From DQG towards DQG+T1+T2, one inequality at a time: disulfane (HSSH) with S1–S2 at 4.1 Å, (10e, 8o)

The model geometry is C2, with these bond lengths in Å: S1–S2 2.07; S1–H1, S2–H2 1.36. Angle: H1–S1–S2 98°. Dihedral: H1–S1–S2–H2 −91°. From there S1–S2 is set to 4.1 Å, the pieces moving rigidly. H is the Coulomb Hamiltonian of 10 electrons in the 8 natural orbitals of a ¹A CASSCF/cc-pVDZ solution, with 12 inner orbitals (6 a, 6 b) kept full. This finite model is defined by its integrals in double precision, and its lower bounds say nothing about the continuum.

Orbitals (C2 labels; main atomic weights):
1 (a), 2 (b): mainly s; S 3s 93%
3 (a): σ(S–H); S 3p 59%, H 1s 39%
4 (b): σ(S–H); S 3p 58%, H 1s 39%
5 (a): σ(S1–S2); S 3p 100%
6 (b): σ*(S1–S2); S 3p 100%
7 (a): σ*(S–H); H 1s 48%, S 3p 38%
8 (b): σ*(S–H); H 1s 49%, S 3p 38%

The determinant Φ with occupations |22222000⟩ lies at −796.0226 hartree. E is H's lowest singlet eigenvalue, in millihartree (mEh) from there, and −E will be called the correlation energy. Starting from the DQG lower bound, how much does each short violated inequality of type T1 or T2 buy?

Energy bounds are rounded outwards (lower ones down, upper ones up). The gaps and percentages that follow come from the printed numbers.

⟨H⟩ is linear in the one- and two-electron density matrices (the moments), so its minimum under conditions that every state obeys is a lower bound, here certified in interval arithmetic. The minimizing moments are called the optimum. With annihilators a, occupations n = a†a and their total N, ⟨B†B⟩ ≥ 0 for any linear combination B of monomials aa (D), a†a† (Q) or a†a (G). For aaa (T1) or a†aa (T2), the three-electron terms cancel in ⟨B†B + BB†⟩ ≥ 0. The moments are spin-invariant, and obey the sum rules ⟨X(N − 10)⟩ = ⟨XS_z⟩ = 0 for X = 1 or a†a.

Full CI (600 ¹A functions) gives a state Ψ with the leading weights |22222000⟩ 0.558, |22220200⟩ 0.411, |22112011⟩ 0.0070, |22110211⟩ 0.0052, |21221110⟩ 0.0022, |12221101⟩ 0.0021 and occupations 1.997, 1.997, 1.975, 1.975, 1.150, 0.850, 0.029, 0.029. With such a weight, Φ may lie well above the Hartree–Fock determinant, which would make relative gaps look smaller. Ψ proves E ≤ −186.0252 and is numerically exact, so a lower bound's gap to that is its own slack. DQG gives E ≥ −190.36, a gap of 2.3% of the correlation energy, and DQG+T1+T2 gives E ≥ −186.0342 (0.0048%, in 6.6 s). Each step below finds a few monomials that expose a violation in the last optimum, imposes the condition on all their combinations (a small block of its matrix), and minimizes again. Progress is given as a share of the way from DQG to DQG+T1+T2. Moments are uncertified, and those of the DQG optimum include the occupations 1.994, 1.994, 1.972, 1.971, 1.165, 0.846, 0.029, 0.029.

Step 1. The optimum violates T2 on orbitals 3, 4 [σ(S–H)], 5 [σ(S1–S2)] and 6 [σ*(S1–S2)]. Take B₁ = a†₄↓a₅↑a₃↑, B₂ = a†₅↓a₆↑a₅↑ and B₃ = a†₃↓a₅↑a₄↑ (braces are anticommutators).
rounded mean of | Ψ | DQG
{B₁†, B₁} = n₃↑(1−n₄↓)n₅↑ + (1−n₃↑)n₄↓(1−n₅↑) = n₄↓ − n₃↑n₄↓ + n₃↑n₅↑ − n₄↓n₅↑ | 0.0061 | 0.0063
{B₂†, B₂} = n₅↑(1−n₅↓)n₆↑ + (1−n₅↑)n₅↓(1−n₆↑) | 0.0037 | 0.0055
{B₃†, B₃} = (1−n₃↓)n₄↑n₅↑ + n₃↓(1−n₄↑)(1−n₅↑) | 0.0061 | 0.0039
{B₁†, B₂} = −[n₅↑ + (1−n₅↑)]a†₃↑a†₅↓a₆↑a₄↓ = −a†₃↑a†₅↓a₆↑a₄↓ | 0.0000 | 0.0043
{B₁†, B₃} = −[n₅↑ + (1−n₅↑)]a†₃↑a†₃↓a₄↓a₄↑ = −a†₃↑a†₃↓a₄↓a₄↑ | −0.0061 | −0.0056
{B₂†, B₃} = −[n₅↑ + (1−n₅↑)]a†₃↓a†₆↑a₅↓a₄↑ = −a†₃↓a†₆↑a₅↓a₄↑ | 0.0000 | 0.0043
For B = B₁ − B₂ + B₃, the last column gives ⟨B†B + BB†⟩ = 0.0063 + 0.0055 + 0.0039 − 2×0.0043 − 2×0.0056 − 2×0.0043 = −0.0127, against 0.0037 in Ψ. Then E ≥ −190.15, up by 0.21, and 4.9% of the way.

Step 2. The optimum violates T2 on orbitals 3, 4 [σ(S–H)] and 6 [σ*(S1–S2)]. Take B₁ = a†₃↓a₆↑a₄↑ and B₂ = a†₄↓a₆↑a₃↑.
rounded mean of | Ψ | after step 1
{B₁†, B₁} = (1−n₃↓)n₄↑n₆↑ + n₃↓(1−n₄↑)(1−n₆↑) = n₃↓ − n₃↓n₄↑ − n₃↓n₆↑ + n₄↑n₆↑ | 0.0062 | 0.0053
{B₂†, B₂} = n₃↑(1−n₄↓)n₆↑ + (1−n₃↑)n₄↓(1−n₆↑) | 0.0063 | 0.0053
{B₁†, B₂} = −[n₆↑ + (1−n₆↑)]a†₄↑a†₄↓a₃↓a₃↑ = −a†₄↑a†₄↓a₃↓a₃↑ | −0.0061 | −0.0063
In the last column the cross term's size exceeds the Cauchy–Schwarz limit √(0.0053×0.0053) = 0.0053. For B = B₁ + B₂, ⟨B†B + BB†⟩ = 0.0053 + 0.0053 − 2×0.0063 = −0.0020, against 0.0003 in Ψ. Then E ≥ −190.14, up by 0.01, and 5.1% of the way.

Step 3. The optimum violates T2 on orbitals 5 [σ(S1–S2)], 6 [σ*(S1–S2)] and 7, 8 [σ*(S–H)]. Take B₁ = a†₇↓a₈↑a₅↑, B₂ = a†₅↓a₆↑a₅↑ and B₃ = a†₈↓a₇↑a₅↑.
rounded mean of | Ψ | after step 2
{B₁†, B₁} = n₅↑(1−n₇↓)n₈↑ + (1−n₅↑)n₇↓(1−n₈↑) = n₇↓ − n₅↑n₇↓ + n₅↑n₈↑ − n₇↓n₈↑ | 0.0069 | 0.0060
{B₂†, B₂} = n₅↑(1−n₅↓)n₆↑ + (1−n₅↑)n₅↓(1−n₆↑) | 0.0037 | 0.0055
{B₃†, B₃} = n₅↑n₇↑(1−n₈↓) + (1−n₅↑)(1−n₇↑)n₈↓ | 0.0069 | 0.0050
{B₁†, B₂} = [n₅↑ + (1−n₅↑)]a†₅↓a†₈↑a₇↓a₆↑ = a†₅↓a†₈↑a₇↓a₆↑ | 0.0000 | 0.0023
{B₁†, B₃} = −[n₅↑ + (1−n₅↑)]a†₈↑a†₈↓a₇↓a₇↑ = −a†₈↑a†₈↓a₇↓a₇↑ | −0.0063 | −0.0059
{B₂†, B₃} = [n₅↑ + (1−n₅↑)]a†₆↑a†₈↓a₇↑a₅↓ = a†₆↑a†₈↓a₇↑a₅↓ | 0.0000 | 0.0015
For B = B₁ − B₂ + B₃, the last column gives ⟨B†B + BB†⟩ = 0.0060 + 0.0055 + 0.0050 − 2×0.0023 − 2×0.0059 − 2×0.0015 = −0.0029, against 0.0049 in Ψ. Then E ≥ −190.02, up by 0.12, and 7.9% of the way.

Step 4. The optimum violates T2 on orbitals 1 [mainly s], 5 [σ(S1–S2)] and 6 [σ*(S1–S2)]. For B = a†₁↓a₆↑a₅↑, {B†, B} = (1−n₁↓)n₅↑n₆↑ + n₁↓(1−n₅↑)(1−n₆↑) = n₁↓ − n₁↓n₅↑ − n₁↓n₆↑ + n₅↑n₆↑ has the mean 0.0011 in Ψ, but −0.0007 in that optimum. Then E ≥ −190.00, up by 0.02, and 8.3% of the way.

Step 5. The optimum violates T2 on orbitals 5 [σ(S1–S2)], 6 [σ*(S1–S2)] and 7, 8 [σ*(S–H)]. Take B₁ = a†₈↓a₆↑a₅↑ and B₂ = a†₈↓a₈↑a₇↑.
rounded mean of | Ψ | after step 4
{B₁†, B₁} = n₅↑n₆↑(1−n₈↓) + (1−n₅↑)(1−n₆↑)n₈↓ = n₈↓ + n₅↑n₆↑ − n₅↑n₈↓ − n₆↑n₈↓ | 0.0010 | 0.0044
{B₂†, B₂} = n₇↑n₈↑(1−n₈↓) + (1−n₇↑)(1−n₈↑)n₈↓ | 0.0014 | 0.0002
{B₁†, B₂} = [(1−n₈↓) + n₈↓]a†₅↑a†₆↑a₈↑a₇↑ = a†₅↑a†₆↑a₈↑a₇↑ | 0.0000 | −0.0026
In the last column the cross term's size exceeds the Cauchy–Schwarz limit √(0.0044×0.0002) = 0.0009. For B = B₁ + 2B₂, ⟨B†B + BB†⟩ = 0.0044 + 4×0.0002 − 4×0.0026 = −0.0052, against 0.0066 in Ψ. Then E ≥ −190.00, with no visible gain.

Step 6. The optimum violates T2 on orbitals 6 [σ*(S1–S2)] and 7, 8 [σ*(S–H)]. Take B₁ = a†₈↓a₇↑a₆↑ and B₂ = a†₇↓a₈↑a₆↑.
rounded mean of | Ψ | after step 5
{B₁†, B₁} = n₆↑n₇↑(1−n₈↓) + (1−n₆↑)(1−n₇↑)n₈↓ = n₈↓ + n₆↑n₇↑ − n₆↑n₈↓ − n₇↑n₈↓ | 0.0067 | 0.0053
{B₂†, B₂} = n₆↑(1−n₇↓)n₈↑ + (1−n₆↑)n₇↓(1−n₈↑) | 0.0067 | 0.0046
{B₁†, B₂} = −[n₆↑ + (1−n₆↑)]a†₇↑a†₇↓a₈↓a₈↑ = −a†₇↑a†₇↓a₈↓a₈↑ | −0.0063 | −0.0056
In the last column the cross term's size exceeds the Cauchy–Schwarz limit √(0.0053×0.0046) = 0.0049. For B = B₁ + B₂, ⟨B†B + BB†⟩ = 0.0053 + 0.0046 − 2×0.0056 = −0.0013, against 0.0008 in Ψ. Then E ≥ −189.98, up by 0.02, and 8.8% of the way.

Step 7. The optimum violates T2 on orbitals 1, 2 [mainly s] and 5 [σ(S1–S2)]. Take B₁ = a†₂↓a₅↑a₁↑ and B₂ = a†₁↓a₅↑a₂↑.
rounded mean of | Ψ | after step 6
{B₁†, B₁} = n₁↑(1−n₂↓)n₅↑ + (1−n₁↑)n₂↓(1−n₅↑) = n₂↓ − n₁↑n₂↓ + n₁↑n₅↑ − n₂↓n₅↑ | 0.0007 | 0.0003
{B₂†, B₂} = (1−n₁↓)n₂↑n₅↑ + n₁↓(1−n₂↑)(1−n₅↑) | 0.0006 | 0.0002
{B₁†, B₂} = −[n₅↑ + (1−n₅↑)]a†₁↑a†₁↓a₂↓a₂↑ = −a†₁↑a†₁↓a₂↓a₂↑ | −0.0003 | −0.0009
In the last column the cross term's size exceeds the Cauchy–Schwarz limit √(0.0003×0.0002) = 0.0002. For B = B₁ + B₂, ⟨B†B + BB†⟩ = 0.0003 + 0.0002 − 2×0.0009 = −0.0013, against 0.0007 in Ψ. Then E ≥ −189.94, up by 0.04, and 9.7% of the way.

Step 8. The optimum violates T2 on orbitals 2 [mainly s], 5 [σ(S1–S2)] and 6 [σ*(S1–S2)]. Take B₁ = a†₅↓a₆↑a₂↑ and B₂ = a†₂↓a₆↑a₅↑.
rounded mean of | Ψ | after step 7
{B₁†, B₁} = n₂↑(1−n₅↓)n₆↑ + (1−n₂↑)n₅↓(1−n₆↑) = n₅↓ − n₂↑n₅↓ + n₂↑n₆↑ − n₅↓n₆↑ | 0.4232 | 0.4154
{B₂†, B₂} = (1−n₂↓)n₅↑n₆↑ + n₂↓(1−n₅↑)(1−n₆↑) | 0.0012 | 0.0001
{B₁†, B₂} = −[n₆↑ + (1−n₆↑)]a†₂↑a†₂↓a₅↓a₅↑ = −a†₂↑a†₂↓a₅↓a₅↑ | −0.0053 | −0.0167
In the last column the cross term's size exceeds the Cauchy–Schwarz limit √(0.4154×0.0001) = 0.0064. For B = B₁ + 16B₂, ⟨B†B + BB†⟩ = 0.4154 + 256×0.0001 − 32×0.0167 = −0.0934, against 0.5608 in Ψ. Then E ≥ −189.92, up by 0.02, and 10% of the way.

Some later steps, taken in the same way:
step | type | the block's lowest eigenvalue | E ≥ | of the way | gap over −E
10 | T2 | −0.0024 | −189.87 | 11% | 2.1%
15 | T2 | −0.00055 | −189.77 | 14% | 2.0%
20 | T2 | −0.00092 | −189.72 | 15% | 2.0%
30 | T2 | −0.00074 | −189.53 | 19% | 1.9%
40 | T2 | −0.00014 | −189.35 | 23% | 1.8%

At step 10, withdrawing the block of step 1, 2, 3, 4, 5, 6, 7 or 8 would cost 0.33, under 0.01, 0.14, under 0.01, under 0.01, 0.03, 0.04 or 0.03 mEh. After step 40, the whole matrices still have an eigenvalue of −0.0040 in T1 and −0.0072 in T2.